Quantum free energy of a crystal with the three-sublattice triangular structure at T = 1/2

An infinite planar crystal has lattice vectors (1, 1) and (−1, 2) along two unit axes at 60°, with A of mass 1 at (0, 0), B of mass 4 at (1, 0) and C of mass 8 at (2, 0). Each pair along a unit vector n has energy ½κ(n·(u − u′))² in its in-plane displacements, with κ = 1 at distance 1 and κ = 1 at distance √3. With ħ and Boltzmann's constant 1, bound W, the excess of the quantum over the classical free energy per mode.

Bounds are rounded outwards (lower ones down, upper ones up), and the gaps between them come from the printed numbers.

W is the mean of g = T ln(sinh y/y), y = √x, over the eigenvalues x = ω² of D, the matrix of force constants with each row divided by the mass of its site. As a sum of T ln(1 + x/ν²) over Matsubara frequencies ν, g(x) has derivatives of alternating sign. Since (a − b)² ≤ 2a² + 2b² for each spring, x is at most twice the highest ω² of one atom with the rest clamped, so x ≤ 12.

Site A has three springs of 1 to mass 8, three springs of 1 to mass 4 and six springs of 1 to mass 1, so its own block of D has eigenvalues 6, 6 and it adds to tr D² 2×6² + 3×1/8 + 3×1/4 + 6×1 = 633/8.
Site B has three springs of 1 to mass 8, six springs of 1 to mass 4 and three springs of 1 to mass 1, so its own block of D has eigenvalues 3/2, 3/2 and it adds to tr D² 2×(3/2)² + 3×1/32 + 6×1/16 + 3×1/4 = 183/32.
Site C has six springs of 1 to mass 8, three springs of 1 to mass 4 and three springs of 1 to mass 1, so its own block of D has eigenvalues 3/4, 3/4 and it adds to tr D² 2×(3/4)² + 6×1/64 + 3×1/32 + 3×1/8 = 27/16.

For k = 0, 1, …, the moments mₖ = ⟨xᵏ⟩ begin 1, 11/4, 923/64, 97813/1024, 11315423/16384, then about 5225.60. The means of (12 − x)xᵏ begin 37/4, 1189/64, 79403/1024, 7464673/16384, then about 3062.07. These means, and the rules and series below, use the unrounded moments.

A Gauss, Radau or Lobatto rule replaces the spectrum by a few weighted nodes with the same moments up to order K, fixing none, one or both ends of x's range as nodes. The others are the roots of a polynomial that is orthogonal under the weight which vanishes at those ends. The rule integrates a Hermite interpolant of g, whose remainder has one sign, so rules with a node at 0 give lower bounds and the others upper bounds.
K = 1: Lobatto gives (37/48) g(0) + (11/48) g(12), so W ≥ 0.175.
   Gauss gives g(11/4), so W ≤ 0.212.
K = 2: Radau gives (439/923) g(0) + (484/923) g(923/176), so W ≥ 0.1987.
   Radau gives 0.9258 g(1189/592) + (439/5915) g(12) ≈ 0.14573 + 0.05668, so W ≤ 0.2025.
K = 3: Lobatto gives 0.3999 g(0) + 0.56875 g(4.1738) + 0.03135 g(12) ≈ 0 + 0.17588 + 0.02394, so W ≥ 0.19982.
   Gauss, from the roots of 14048x² − 114402x + 112007, gives 0.7252829 g(1.138125) + 0.274717 g(7.00553) ≈ 0.066353 + 0.133961, so W ≤ 0.20032.
K = 4: Radau, from the roots of x² − 9.53854x + 15.2884, gives 0.2276 g(0) + 0.557201 g(2.03842) + 0.215222 g(7.50012) ≈ 0 + 0.0889425 + 0.1112524, so W ≥ 0.200194.
   Radau, from the roots of x² − 7.45407x + 6.58818, gives 0.68940 g(1.0247) + 0.302239 g(6.42937) + 0.008364 g(12) ≈ 0.056980 + 0.136875 + 0.006388, so W ≤ 0.200243.

Gaps are relative to the last row's midpoint, W ≈ 0.200.
K | W ≥ | W ≤ | gap/W
5 | 0.2002106 | 0.2002183 | 0.0039%
6 | 0.20021621 | 0.20021707 | 0.00043%
7 | 0.20021639 | 0.20021651 | 6.0×10⁻⁵%
These rules and 18 exact moments took 0.4 s. The Wigner–Kirkwood series begins with about 0.22917 − 0.040061 + 0.016847 − 0.0091354 ≈ 0.1968. Over a range of T, K = 7 gives:
T | W ≥ | W ≤
2 | 0.056681 | 0.056682
1 | 0.110040 | 0.110041
1/2 | 0.200216 | 0.200217
1/4 | 0.321291 | 0.321333
1/8 | 0.44520 | 0.44618

Doubling the mass of every C changes the moments to 1, 21/8, 3633/256, 1551831/16384, 179727345/262144, …, and K = 7 then gives 0.19034032 ≤ W′ ≤ 0.19034046. The reduced isotopic partition-function ratio r per C has ln r = 6(W − W′)/T, so 0.1185111 ≤ ln r ≤ 0.1185143, where Bigeleisen and Mayer's first-order formula gives 0.125.